Quantum bond vibrations in a C₂₃H₁₇⁺ skeleton with one five-membered ring, two six-membered rings and one eight-membered ring

In a Su–Schrieffer–Heeger model without Coulomb terms, 22 π electrons in all, each of spin ½, move on 23 carbon atoms, bonded along 1–2–3–4–5–6–7–8–9–10–11–12–13–14–15–4, 1–23–22–3, 5–12, 7–16–17–18–19–20–21–16. The one-electron matrix h has −t on each of the 26 bonds, and each t is the coordinate of its own untruncated oscillator, with the potential (t − 1)²/κ and the quantum ω. In units of an unstrained bond's hopping, κ = 0.4 and ω = 0.05. Enclose the ground energy E, counted from the free oscillators' zero-point energy.

Bounds are rounded outwards (lower ones down, upper ones up), and both terms of a bond's energy are rounded so as to lower it. The tables' gaps come from the printed numbers.

At t = 1, det(x + h) = (x − 1)(x + 1)(x² + x − 1)(x¹⁹ − x¹⁸ − 23x¹⁷ + 22x¹⁶ + 220x¹⁵ − 200x¹⁴ − 1139x¹³ + 977x¹² + 3478x¹¹ − 2791x¹⁰ − 6390x⁹ + 4745x⁸ + 6878x⁷ − 4653x⁶ − 3973x⁵ + 2388x⁴ + 975x³ − 495x² − 31x + 8). The occupied Hückel levels are −2.432, −2.210, −2.024, −1.738, −1.570, −1.262, −1.191, −1.000, −0.883, −0.618, −0.480, which before rounding give −30.817. A Lewis structure that doubles 1–23, 3–22, 4–15, 5–12, 6–7, 8–9, 10–11, 13–14, 16–21, 17–18, 19–20, at t = 1.4, gives E ≤ −11·2.4 = −26.4.

At any geometry the electrons' energy is at least −tr|X| − μ, with X = h − μ, and tr|X| ≤ tr(A + XA⁻¹X)/2 for every matrix A > 0. That is quadratic in the t's, so H lies above a set of softened harmonic oscillators. For μ = 0 and a diagonal A, each atom adds −A/2. A bond gains −ct², with c the mean of 1/A on its two atoms, and its ground energy is −c/(1 − κc) + (ω/2)(√(1 − κc) − 1).
A = 1.9, as in McClelland's bound, gives E ≥ −23·0.95 − 26(0.6667 + 0.0028) = −39.257. Better, take A = 1.8 on the 17 atoms with two bonds and 2.2 on the six atoms with three bonds:
twelve bonds of type 2–2: c = 5/9, 1 − κc = 7/9, energy −0.7143 − 0.003
ten bonds of type 2–3: c = 50/99, 1 − κc = 79/99, energy −0.633 − 0.0027
four bonds of type 3–3: c = 5/11, 1 − κc = 9/11, energy −0.5556 − 0.0024
So E ≥ −(17·1.8 + 6·2.2)/2 − 12·0.7173 − 10·0.6357 − 4·0.558 = −39.0966.

From above, relaxing the bonds to t = 1 + κp, with p the bond order, moves the levels to −2.97, −2.72, −2.51, −2.17, −1.95, −1.56, −1.47, −1.27, −1.10, −0.81, −0.59, at an elastic cost of 3.724. From the unrounded levels, that determinant gives E ≤ −34.536, and mixing in states with one phonon and one electron–hole pair gives E ≤ −34.567 (50 ms). The unrounded levels' HOMO–LUMO gap goes from 0.369 to 0.472. The tables give upper minus lower bound relative to the upper bound's gain over Hückel, here 3.750. The choice A = |X|, with μ at the Fermi level, makes the inequality exact at one geometry. At the relaxed one its diagonal is 1.57, 1.53, 1.84, 1.91, 1.89, 1.50, 1.89, 1.56, 1.60, 1.62, 1.53, 1.92, 1.60, 1.67, 1.60, 1.96, 1.63, 1.70, 1.66, 1.70, 1.63, 1.53, 1.57. The first two rows are worked above, and each later bound is a separate certificate with a full matrix A.
A | E ≥ | gap
a number | −39.257 | 125%
by number of bonds | −39.0966 | 121%
|X| with every t ≈ 1.24 | −34.747 | 4.8%
|X| at the relaxed geometry | −34.695 | 3.4%
optimized (80 ms) | −34.689 | 3.3%

At the relaxed geometry the comparison potential touches the true one and is convex, so for classical nuclei that geometry is the global minimum (to 10⁻⁶ in energy). The optimized A leaves frequencies of 0.56 to 0.90 times ω. Against the determinant it loses 0.153, 3.0% of that in the potential's minimum and 97.0% in zero-point energy, while the phonon admixture gains 0.031. Uncertified:
bonds | Hückel p | relaxed t | mean t in the lower bound
1–2, 22–23 | 0.69 | 1.28 | 1.28
1–23 | 0.60 | 1.23 | 1.23
2–3, 3–22 | 0.56 | 1.22 | 1.22
3–4 | 0.46 | 1.18 | 1.18
4–5 | 0.49 | 1.19 | 1.19
4–15 | 0.61 | 1.25 | 1.24
5–6 | 0.62 | 1.26 | 1.25
5–12 | 0.43 | 1.16 | 1.17
6–7 | 0.51 | 1.20 | 1.21
7–8 | 0.59 | 1.24 | 1.23
7–16 | 0.42 | 1.16 | 1.16
8–9 | 0.60 | 1.24 | 1.25
9–10 | 0.62 | 1.25 | 1.24
10–11 | 0.63 | 1.26 | 1.26
11–12 | 0.54 | 1.21 | 1.21
12–13 | 0.61 | 1.25 | 1.25
13–14 | 0.66 | 1.26 | 1.26
14–15, 18–19, 19–20 | 0.65 | 1.26 | 1.26
16–17, 16–21 | 0.60 | 1.24 | 1.24
17–18, 20–21 | 0.68 | 1.27 | 1.27

one change | range of relaxed t | E ≥, relaxed A | E ≥, optimized A | E ≤ | gap
ω = 0.03 | as above | −34.631 | −34.629 | −34.555 | 2.0%
ω = 0.3 | as above | −35.483 | −35.360 | −34.694 | 17%
ω = 0.5 | as above | −36.115 | −35.839 | −34.774 | 27%
ω = 1 | as above | −37.692 | −36.924 | −34.929 | 49%
κ = 0.1 | 1.04 to 1.07 | −31.788 | −31.787 | −31.754 | 3.5%
κ = 0.2 | 1.08 to 1.14 | −32.757 | −32.755 | −32.692 | 3.4%
κ = 0.3 | 1.12 to 1.21 | −33.726 | −33.723 | −33.629 | 3.3%
κ = 1.2 | 1.43 to 1.93 | unstable | −42.556 | −42.078 | 4.2%
κ = 1.5 | 1.47 to 2.32 | unstable | −45.611 | −44.955 | 4.6%